Replacing the long-range repulsion in a C₈H₈ hydrocarbon with one triangle by a short-range lower bound

The molecule is C₈H₈, with the SMILES C=CC(=C)C1=CC1=C. Its eight carbons, numbered in that order, have one π orbital each, and the eight bonds are 1–2–3–4, 5–6–7–8, 3–5 and 5–7. The Hamiltonian is H = −Σ tᵢⱼhᵢⱼ + U Σ nᵢ↑nᵢ↓ + Σ Vᵢⱼ(nᵢ − 1)(nⱼ − 1), where hᵢⱼ = Σσ (c†ᵢσ cⱼσ + h.c.) hops along a bond. The hopping tᵢⱼ is 2.2 eV on 2–3, 3–5, 5–7 and 6–7, and 2.6 eV on the other bonds, with U = 11.26 eV. The geometry is idealized as flat, with bonds of 1.4 Å, regular rings, radial bonds from the rings and 120° angles in the chains; 1–2–3–5 and 2–3–5–7 are trans. The last sum has each pair of atoms once. At r Å apart, Vᵢⱼ is Ohno's form U/√(1 + (Ur/14.4)²) rounded to 0.01 eV, which at the shortest distances gives 7.59 eV at 1.40 Å, 5.25 eV at 2.425 Å and 4.81 eV at 2.705 Å.

E₀ is the lowest energy of this finite Pariser–Parr–Pople model with eight π electrons. How much of the repulsion can a short-range model keep, while staying below it as an operator?

Bounds are rounded outwards (lower ones down, upper ones up), and the uniform repulsion W is rounded down. Errors come from the printed numbers.

Up to one-body terms the repulsion is ½Σᵢⱼ Vᵢⱼnᵢnⱼ, with Vᵢᵢ = U. Its rows are:
atom 1: 11.26, 7.59, 5.25, 4.68, 3.67, 2.93, 2.75, 2.26
atom 2: 7.59, 11.26, 7.59, 5.25, 5.25, 4.01, 3.57, 2.75
atom 3: 5.25, 7.59, 11.26, 7.59, 7.59, 4.81, 4.81, 3.57
atom 4: 4.68, 5.25, 7.59, 11.26, 5.25, 3.57, 4.01, 3.37
atom 5: 3.67, 5.25, 7.59, 5.25, 11.26, 7.59, 7.59, 4.81
atom 6: 2.93, 4.01, 4.81, 3.57, 7.59, 11.26, 7.59, 4.81
atom 7: 2.75, 3.57, 4.81, 4.01, 7.59, 7.59, 11.26, 7.59
atom 8: 2.26, 2.75, 3.57, 3.37, 4.81, 4.81, 7.59, 11.26

Put xᵢ = nᵢ − ρᵢ, with ρ = (0.99, 1.01, 1.02, 0.98, 0.93, 0.93, 1, 1.14) rounded from the density of H's numerical ground state, so that Σxᵢ = 0; all eigenvalues below are on such neutral vectors. If V − W is positive semidefinite on them, dropping ½x·(V − W)x can only lower the energy. This is Onsager's argument, and it leaves the repulsion W and a one-body potential. The simpler model's ground state, tried in the full H, also gives an upper bound. A uniform on-site W can be as large as V's least eigenvalue, 1.904 eV, whose charge pattern is (0.16, −0.35, 0.66, −0.24, −0.51, 0.12, 0.26, −0.10). With W = 1.9 eV, the dropped term's mean in H's numerical ground state is spread over V's eigenvectors as follows.

eigenvalue v | ⟨x²⟩ along it | ½(v − 1.9)⟨x²⟩
1.904 | 0.6422 | 0.001
2.534 | 0.5972 | 0.189
3.252 | 0.6535 | 0.442
4.535 | 0.5377 | 0.708
7.341 | 0.2363 | 0.643
8.148 | 0.1700 | 0.531
15.581 | 0.0364 | 0.249

A small semidefinite program then chooses, for each of three ranges, a W that is positive semidefinite on neutral vectors and makes that mean nearly least, and V − W ⪰ 0 is checked exactly after rounding. The table has each entry where some W isn't 0.

atom or pair | V | W on-site | W up to one bond | W up to two bonds
1 | 11.26 | 4.67 | 6.77 | 6.64
2 | 11.26 | 1.36 | 5.82 | 4.49
3 | 11.26 | 0.10 | 2.98 | 4.96
4 | 11.26 | 4.48 | 4.77 | 5.68
5 | 11.26 | 2.22 | 3.64 | 7.92
6 | 11.26 | 4.17 | 5.42 | 9.52
7 | 11.26 | 1.11 | 5.61 | 8.61
8 | 11.26 | 5.30 | 5.97 | 9.55
1–2 | 7.59 | 0 | 2.95 | 2.10
2–3 | 7.59 | 0 | 1.26 | 1.45
3–4 | 7.59 | 0 | 0.62 | 1.68
3–5 | 7.59 | 0 | 0.76 | 2.78
5–6 | 7.59 | 0 | 1.39 | 5.07
5–7 | 7.59 | 0 | 1.71 | 4.82
6–7 | 7.59 | 0 | 2.15 | 5.74
7–8 | 7.59 | 0 | 2.40 | 5.58
1–3 | 5.25 | 0 | 0 | 0.11
2–4 | 5.25 | 0 | 0 | −0.34
2–5 | 5.25 | 0 | 0 | 0.56
3–6 | 4.81 | 0 | 0 | 0.82
3–7 | 4.81 | 0 | 0 | 0.55
4–5 | 5.25 | 0 | 0 | 0.83
5–8 | 4.81 | 0 | 0 | 2.76
6–8 | 4.81 | 0 | 0 | 3.71

Each interacting model's energy is certified by Cholesky factorization in every spin sector, in about 2.6 s. The best determinant found gives −16.161 eV, which is 1.206 eV above the last row's upper bound. Errors are measured from that bound, as shares of this correlation energy.

W | largest eigenvalue of V − W | dropped term's mean in H's state | Σ⟨nᵢ↑nᵢ↓⟩ in the simpler model | E₀ ≥ | E₀ ≤ | lower bound's error
none (Hartree) | 15.58 | 5.493 | 2.01 | −24.059 | −16.012 | 555%
uniform on-site | 13.68 | 2.763 | 1.73 | −20.543 | −16.857 | 263%
on-site | 12.76 | 1.447 | 1.57 | −19.031 | −17.087 | 138%
up to one bond | 6.94 | 0.685 | 1.51 | −18.104 | −17.307 | 61%
up to two bonds | 2.16 | 0.205 | 1.47 | −17.578 | −17.361 | 17%
all of V | 0.00 | 0.000 | 1.45 | −17.368 | −17.367 | –

Cutting V off in the fluctuations x, while keeping the one-body potential, isn't safe. Taking U alone or U and the bonds' Vᵢⱼ as W leaves least eigenvalues of −9.36 and −10.16 eV in V − W, and gives energies of about −9.938 and −18.328 eV, the first of which is above E₀.